The saturation field of the spin-3/2 Heisenberg chain with biquadratic and bicubic exchange

Each site n ∈ ℤ has a spin Sₙ of length 3/2 (ħ = 1), and

H = H₀ − h Sᶻ_total, with H₀ = Σₙ [Sₙ·Sₙ₊₁ − 0.1 (Sₙ·Sₙ₊₁)² + 0.02 (Sₙ·Sₙ₊₁)³].

Bracket h_sat, the least h at which the polarized state is a ground state.

Bounds and percentage ranges are rounded outwards (lower ends down, upper ends up). Excesses come from the printed numbers.

The polarized state has ⟨H₀⟩ = 9/4 − 0.1 × 81/16 + 0.02 × 729/64 = 6309/3200 per site. A magnon (one spin lowered by a step) of momentum k costs h + T(k), with T(k) = −2.78625 + 2.78625 cos k.

With u = cos k, h + T = h + (2229/800)u − 2229/800. This is h at k = 0 and h − 5.5725 at k = π. Over all k, the largest root in h occurs at k = π. Below it a magnon lowers the energy, so h_sat ≥ h₁ = 5.5725.

N magnons that change H₀ by E prove h_sat ≥ −E/N. A site named twice is lowered twice. On Bloch sums of the magnon pairs S₁S₁, S₁S₂, S₁S₃ and S₁S₄ with momentum 0, H₀ changes by [[−7.0725, 2.3575√3, 0, 0], [2.3575√3, −5.14375, 2.78625, 0], [0, 2.78625, −5.5725, 2.78625], [0, 0, 2.78625, −5.5725]], with lowest level at most −11.1256, so h_sat ≥ 5.5628, not yet above h₁. Each row below limits the span from the first magnon to the last, in sites, which cramps the larger N.

N | greatest span | states | momentum | mean span | h_sat ≥ | above h₁?
2 | 48 | 49 | 0 | 2.0 | 5.6485 | yes
3 | 24 | 325 | π | 5.5 | 5.6502 | yes
4 | 12 | 454 | 0 | 6.5 | 5.6413 | yes
5 | 8 | 478 | π | 5.6 | 5.5551 | no
6 | 6 | 392 | 0 | 4.8 | 5.3138 | no

The three magnons favour S₁S₂S₃ (4.2%), S₁S₂S₄ (3.8%) and S₁S₃S₄ (3.8%), with the rest spread over other configurations. A matrix-product state of bond dimension 16 has ⟨H₀⟩ ≤ 0.23618 and ⟨Sᶻ⟩ ≥ 1.19398 per site, which gives h_sat ≥ (6309/3200 − 0.23618)/(1.5 − 1.19398) ≥ 5.6708.

From above, H is the sum of the translates of

K = S₁·S₂ − (1/10) (S₁·S₂)² + (1/50) (S₁·S₂)³ − h[(1/2) (Sᶻ₁ + Sᶻ₂)],

whose polarized state lies below all its states with 1, 2, 3 and 4 magnons beyond h ≈ 5.572, 5.894, 5.455 and 2.947 respectively (no larger number needs more than the highest of these), so h_sat ≤ 5.894. Longer runs of sites, and added terms that cancel between translates, give these upper bounds:

cluster | equal shares | best terms added | excess over 5.6708 | time
S₁S₂ | 5.894 | 5.894 | 3.9% | 0.03 s
S₁S₂S₃ | 6.663 | 5.804 | 2.3% | 0.07 s
S₁…S₄ | 6.653 | 5.757 | 1.5% | 0.2 s

So 5.6708 ≤ h_sat ≤ 5.757, which exceeds h₁ by 1.7 to 3.4%. The lower bound comes from the matrix-product state, and the upper from the row S₁…S₄, by separate certificates that are not printed.

With coupling g on (Sₙ·Sₙ₊₁)³, and 2, 3 and 4 magnons kept within spans of only 32, 16 and 10 sites, which can understate or hide their binding:

g | h₁ | reached at | from 2 to 4 magnons | best upper bound on S₁…S₄
0.01 | 5.33625 | k = π | 5.3826 (N = 2) | 5.4702
0.03 | 5.80875 | k = π | 5.9298 (N = 3) | 6.0430
0.04 | 6.045 | k = π | 6.2224 (N = 3) | 6.3500
0.06 | 6.5175 | k = π | 6.8439 (N = 3) | 7.0400
0.08 | 6.99 | k = π | 7.5014 (N = 3) | 7.7392